The equation of state of the Hubbard model with correlated hopping on the two-leg ladder with flux π

Spin-½ electrons move on an infinite one-dimensional lattice with sites A and B in each cell. Each cell's bonds, with the far end's cell offset in brackets, are of three types:
  α (one leg): A–A(1), with t = 1, κ = 0.4
  β (the other leg): B–B(1), with t = −1, κ = −0.4
  γ (rungs): A–B, with t = 1, κ = 0.4
Each site has three bonds.

  H = Σ_bonds [−t T_ij + κ(X_ij + X_ji)] + Σ_sites U d_i,

with T_ij = Σ_σ (c†_iσ c_jσ + h.c.), n_i = n_i↑ + n_i↓, d_i = n_i↑ n_i↓ and X_ij = Σ_σ (c†_iσ c_jσ + h.c.) n_i,−σ. Here U = 8. Let e(n) be the ground-state energy per site at n electrons per site. What do bounds on it prove about the chemical potential, the charge gap at n = 3/2 and phase separation?

Bounds are rounded outwards (lower ones down, upper ones up), and the lines' intercepts down. Percentages come from the printed numbers.

Lower bounds come from Anderson's argument. In a symmetry-averaged state equivalent terms have equal means, so one cell of H − μ Σ n_i has the same mean as any cluster operator h with the same total coefficient for each type of term. That mean is at least the lowest level of h over all particle numbers. The coefficients are optimized on the sites A0 B0 A1 B1, and then on A0 B0 A1 B1 A2 B2 A3 B3, there with T_ij and S_i·S_j allowed on further pairs (S_i the spin at i), in 9 s a point. Sites are named by position, so B1 is site B of cell 1. Upper bounds are from matrix-product states of bond dimension up to 56. The gap between the two is given relative to the energy that the upper bound gains over uncorrelated sites, filled at random so as to minimize just the on-site terms.

At n = 3/2, with sites numbered from 1 as listed, the coefficients on four sites, at μ = 8.36, round to
  h = −T_13 + T_24 − (T_12 + T_34)/2 + 0.8(X_13 + X_31)/2 − 0.8(X_24 + X_42)/2 + 0.4(X_12 + X_34)/2 + 0.4(X_21 + X_43)/2 + 8(d_1 + d_3)/2 + 8(d_2 + d_4)/2 − 8.36(n_1 + n_3)/2 − 8.36(n_2 + n_4)/2.
With 0, 1, 2, … electrons the lowest levels are about 0.00, −5.30, −10.60, −14.27, −17.46, −17.525, −17.527, −17.484, −17.44. The proved minimum gives e ≥ [−17.5273 + 8.36 × 3]/2 ≥ 3.7763.

The table's other lower bounds, including all those on 8 sites, come from separate certificates that are not shown. Unless stated otherwise, what follows uses the better lower bound in each row. Each certificate holds at every density, as a line of slope μ below e(n).
n | lower bound, 4 sites | lower bound, 8 sites | upper bound | uncorrelated sites | gap | the better bound's line
1/4 | −0.5591 | −0.5591 | −0.5142 | 0 | 8.7% | −0.0001 − 2.236n
1/2 | −1.1181 | −0.8672 | −0.8388 | 0 | 3.4% | −0.6517 − 0.431n
3/4 | −0.8655 | −0.7240 | −0.6726 | 0 | 7.6% | −1.6045 + 1.174n
1 | −0.3693 | −0.1807 | −0.1733 | 0 | 4.3% | −5.7677 + 5.587n
7/6 | 1.0019 | 1.0971 | 1.1174 | 1.3333 | 9.4% | −8.0811 + 7.867n
5/4 | 1.6874 | 1.7556 | 1.7783 | 2.0000 | 10% | −8.1857 + 7.953n
3/2 | 3.7763 | 3.7851 | 3.8086 | 4.0000 | 12% | −8.6544 + 8.293n
5/3 | 5.1842 | 5.1866 | 5.1944 | 5.3333 | 5.6% | −8.8434 + 8.418n
7/4 | 5.8881 | 5.8881 | 5.8927 | 6.0000 | 4.3% | −8.8942 + 8.447n
Exactly, e(0) = 0 and e(2) = 8.

Since e is convex, its slopes on either side of n lie between those of any chords to a lower and a higher density. The best chords give:
  n = 1/4: μ ≥ (−0.5591 − 0)/0.25 ≥ −2.24 and μ ≤ (−0.8388 + 0.5591)/0.25 ≤ −1.11
  n = 1/2: μ ≥ (−0.8672 + 0.5142)/0.25 ≥ −1.42 and μ ≤ (−0.6726 + 0.8672)/0.25 ≤ 0.78
  n = 3/4: μ ≥ (−0.7240 + 0.8388)/0.25 ≥ 0.45 and μ ≤ (−0.1733 + 0.7240)/0.25 ≤ 2.21
  n = 1: μ ≥ (−0.1807 + 0.6726)/0.25 ≥ 1.96 and μ ≤ (1.1174 + 0.1807)/(1/6) ≤ 7.79
  n = 7/6: μ ≥ (1.0971 + 0.1733)/(1/6) ≥ 7.62 and μ ≤ (3.8086 − 1.0971)/(1/3) ≤ 8.14
  n = 5/4: μ ≥ (1.7556 + 0.1733)/0.25 ≥ 7.71 and μ ≤ (3.8086 − 1.7556)/0.25 ≤ 8.22
  n = 3/2: μ ≥ (3.7851 − 1.7783)/0.25 ≥ 8.02 and μ ≤ (8 − 3.7851)/0.5 ≤ 8.43
  n = 5/3: μ ≥ (5.1866 − 3.8086)/(1/6) ≥ 8.26 and μ ≤ (8 − 5.1866)/(1/3) ≤ 8.45
  n = 7/4: μ ≥ (5.8881 − 5.1944)/(1/12) ≥ 8.32 and μ ≤ (8 − 5.8881)/0.25 ≤ 8.45
The charge gap at n = 3/2, the jump of the slope, is at most 8.43 − 8.02 = 0.41. Chords cannot show that it is positive.

If two densities coexist, e is linear between them. That rules out these pairs, and any that enclose them:
  0 and 1/2: mixed with weights 1/2 and 1/2, they have energy at least −0.4336, but e(1/4) ≤ −0.5142;
  1/4 and 3/4: mixed with weights 1/2 and 1/2, they have energy at least −0.6416, but e(1/2) ≤ −0.8388;
  1/2 and 1: mixed with weights 1/2 and 1/2, they have energy at least −0.5240, but e(3/4) ≤ −0.6726;
  3/4 and 7/6: mixed with weights 2/5 and 3/5, they have energy at least 0.3686, but e(1) ≤ −0.1733;
  1 and 3/2: mixed with weights 1/2 and 1/2, they have energy at least 1.8022, but e(5/4) ≤ 1.7783;
  5/4 and 5/3: mixed with weights 2/5 and 3/5, they have energy at least 3.8142, but e(3/2) ≤ 3.8086.

At a given μ the density minimizes e − μn. A line a + sn and a trial value Φ of e − μn then require a + (s − μ)n ≤ Φ.
  At μ = 0 the state with n = 1/2 reaches −0.8388, so n ≥ (−0.8388 + 0.6517)/(−0.431) ≥ 0.43 and n ≤ (−0.8388 + 1.6045)/1.174 ≤ 0.66.
  At μ = 2 the state with n = 1 reaches −2.1733, so n ≥ (−2.1733 + 1.6045)/(1.174 − 2) ≥ 0.68 and n ≤ (−2.1733 + 5.7677)/(5.587 − 2) ≤ 1.01.
  At μ = 4 the state with n = 1 reaches −4.1733, so n ≥ (−4.1733 + 1.6045)/(1.174 − 4) ≥ 0.90 and n ≤ (−4.1733 + 5.7677)/(5.587 − 4) ≤ 1.01.
  At μ = 6.5 the state with n = 1 reaches −6.6733, so n ≥ (−6.6733 + 5.7677)/(5.587 − 6.5) ≥ 0.99 and n ≤ (−6.6733 + 8.0811)/(7.867 − 6.5) ≤ 1.03.